A donor in a parabolic well and a perpendicular magnetic field

The confinement has ω_z = 0.5, and B = 3 lies along z. In effective atomic units and without spin, H = ½(p + A)² + 0.125z² − 1/r, with A = (−1.5y, 1.5x, 0). Enclose E, the lowest level with L_z = m = −3 and even parity under z → −z, in the 3D continuum.

Bounds, including intermediate ones, are rounded outwards (lower ones down, upper ones up). Gaps and percentages come from the printed numbers.

In this sector H = H₀ − 1/r with H₀ = ½p² + 1.125ρ² + 0.125z² − 4.5, where ρ² = x² + y². Its transverse frequency is 1.5. Its spectrum in the sector starts at E₀ = 4·1.5 + 0.5·0.5 − 4.5 = 1.75.

Dropping the harmonic terms leaves the Coulomb level n = 4, so E ≥ −1/32 − 4.5. By the diamagnetic inequality, 0.27(p + A)² − 1/r ≥ −0.5/0.54. The rest of H is at least 0.8595, so E ≥ −0.0665. The tangent 1.125ρ² ≥ 4.4237 − 4.34875/ρ² turns |m| = 3 into 0.55 and n into 1.55, so dropping the well in z, E ≥ −0.2845. Giving 0.0485p² to the attraction puts its level n = 4 at −0.03125/0.097. Then H₀ − 0.0485p² starts at 6.25·√0.903 − 4.5 ≥ 1.4391. Together, E ≥ 1.1169. From above, the trial function r³ e^(−λr) with nℓ = 4f has ⟨H⟩ = 0.5λ² − 0.25λ − 4.5 + 22.8125/λ², and λ = 2.7 gives E ≤ 1.5993.

To prove E ≥ ε, show that H − ε has no negative eigenvalue. For a share t of the kinetic energy, write H − ε = [t(p² + λ²)/2 − 1/r] + W. The bracket is diagonal in the Sturmians, which are Coulomb functions with the common exponent λ and ⟨1/r⟩ = 1. Its entries are tλn − 1, with n = radial nodes + ℓ + 1, so only the first few are negative. If W ≥ 0, then W ≥ WP(PWP)⁻¹PW for any projector P (Aronszajn), and with P on a few Sturmians that leaves a finite matrix. For one function φ, with w = ⟨s, Wφ⟩ on each Sturmian s, the determinant changes sign, so that one negative eigenvalue is lifted, if ⟨φ, Wφ⟩ + Σw²/(tλn − 1) < 0. Sturmians left out of a table have w = 0.

Take t = 0.0792, λ = 3 and ε = 1.14. Then H₀ − 0.0396p² starts at 6.25·√0.9208 − 4.5 ≥ 1.4973. That is at least ε + tλ²/2 = 1.4964, so W ≥ 0. For the single Sturmian φ with nℓ = 4f,
  Wφ = [11.0496/r − 10.14 + 1.125ρ² + 0.125z²]φ.
The table has each operator's element between s and φ at λ = 1. By scaling, w is their sum with the weights −10.14/3 = −3.38, 1.125/3³ ≈ 0.041667 and 0.125/3³ ≈ 0.0046296, plus 11.0496 for s = φ.
s (nℓ) | overlap | ρ² | z² | w | tλn − 1 | w²/(tλn − 1)
4f | 4 | 80 | 10 | 0.9093 | −0.0496 | −16.67
5f | −√2 | −60√2 | −15√2/2 | 1.195 | 0.188 | 7.596
6f | 0 | 40 | 5 | 1.690 | 0.4256 | 6.711
6h | 0 | −8√5 | 8√5 | −0.6625 | 0.4256 | 1.031
7f | 0 | −4√30/3 | −√30/6 | −0.3085 | 0.6632 | 0.1435
7h | 0 | 4√15/3 | −4√15/3 | 0.1913 | 0.6632 | 0.05518
The last column and ⟨φ, Wφ⟩ = 0.9093 add up to −0.22 < 0. That lifts the bracket's only negative entry, so E ≥ 1.14.

Now P takes all Sturmians with n ≤ N. The upper bound is Rayleigh–Ritz's in the same shells, with its own λ, and both are checked in interval arithmetic.
N | functions | λ | t | lower | upper | gap/binding | seconds, given λ
4 | 1 | 2.9 | 0.0822 | 1.140 | 1.60 | 0.78 | 0.03
5 | 2 | 3.5 | 0.0651 | 1.143 | 1.37 | 0.38 | 0.02
6 | 4 | 3 | 0.0779 | 1.1510 | 1.225 | 0.12 | 0.02
8 | 9 | 4 | 0.0533 | 1.1545 | 1.170 | 0.026 | 0.02
10 | 16 | 4 | 0.05312 | 1.15677 | 1.1595 | 0.0046 | 0.03
13 | 30 | 4 | 0.05307 | 1.157320 | 1.157437 | 2.0e-4 | 0.04
17 | 56 | 5 | 0.03785 | 1.157333 | 1.1573471 | 2.4e-5 | 0.04
23 | 110 | 5 | 0.037 | 1.157346005 | 1.157346031 | 4.4e-8 | 0.04
The binding energy obeys 0.592653969 ≤ E₀ − E ≤ 0.592653995, and relative gaps use its lower end. The earlier lower bounds fall short of the best upper one by 960% (free atom), 207% (diamagnetic inequality), 243% (tangent), 6.8% (shared kinetic energy) and 2.9% (one-function projection).

Keeping only the lowest angular momenta, at N = 17 and the same λ, with t searched afresh:
max ℓ | its weight in ψ at N = 23 (uncertified) | lower | upper
3 | 0.9149 | 1.148 | 1.29
5 | 0.0765 | 1.1565 | 1.179
7 | 0.0077 | 1.15723 | 1.1606
9 | 7.6e-4 | 1.157295 | 1.15779
11 | 7.2e-5 | 1.157296 | 1.157400

The best Ritz function's moments (uncertified), with the first trial's in brackets, are ⟨1/r⟩ ≈ 0.605 (0.675), ⟨ρ²⟩ ≈ 2.56 (2.74) and ⟨z²⟩ ≈ 0.801 (0.343).

Other levels, bounded the same way:
sector | level | lower | upper | level − E ≥ | ≤
m = 0, even in z | 1 | 0.39155 | 0.39157 | −0.76580 | −0.76577
m = 0, odd in z | 1 | 1.55978 | 1.55979 | 0.40243 | 0.40245
m = −1, even in z | 1 | 0.89417 | 0.89421 | −0.26318 | −0.26313

Varying B:
B | E₀ | binding at least | at most
1.05 | 0.775 | 0.38148 | 0.38150
2.1 | 1.3 | 0.51192 | 0.51196
3 | 1.75 | 0.59265 | 0.59266
4.2 | 2.35 | 0.67823 | 0.67825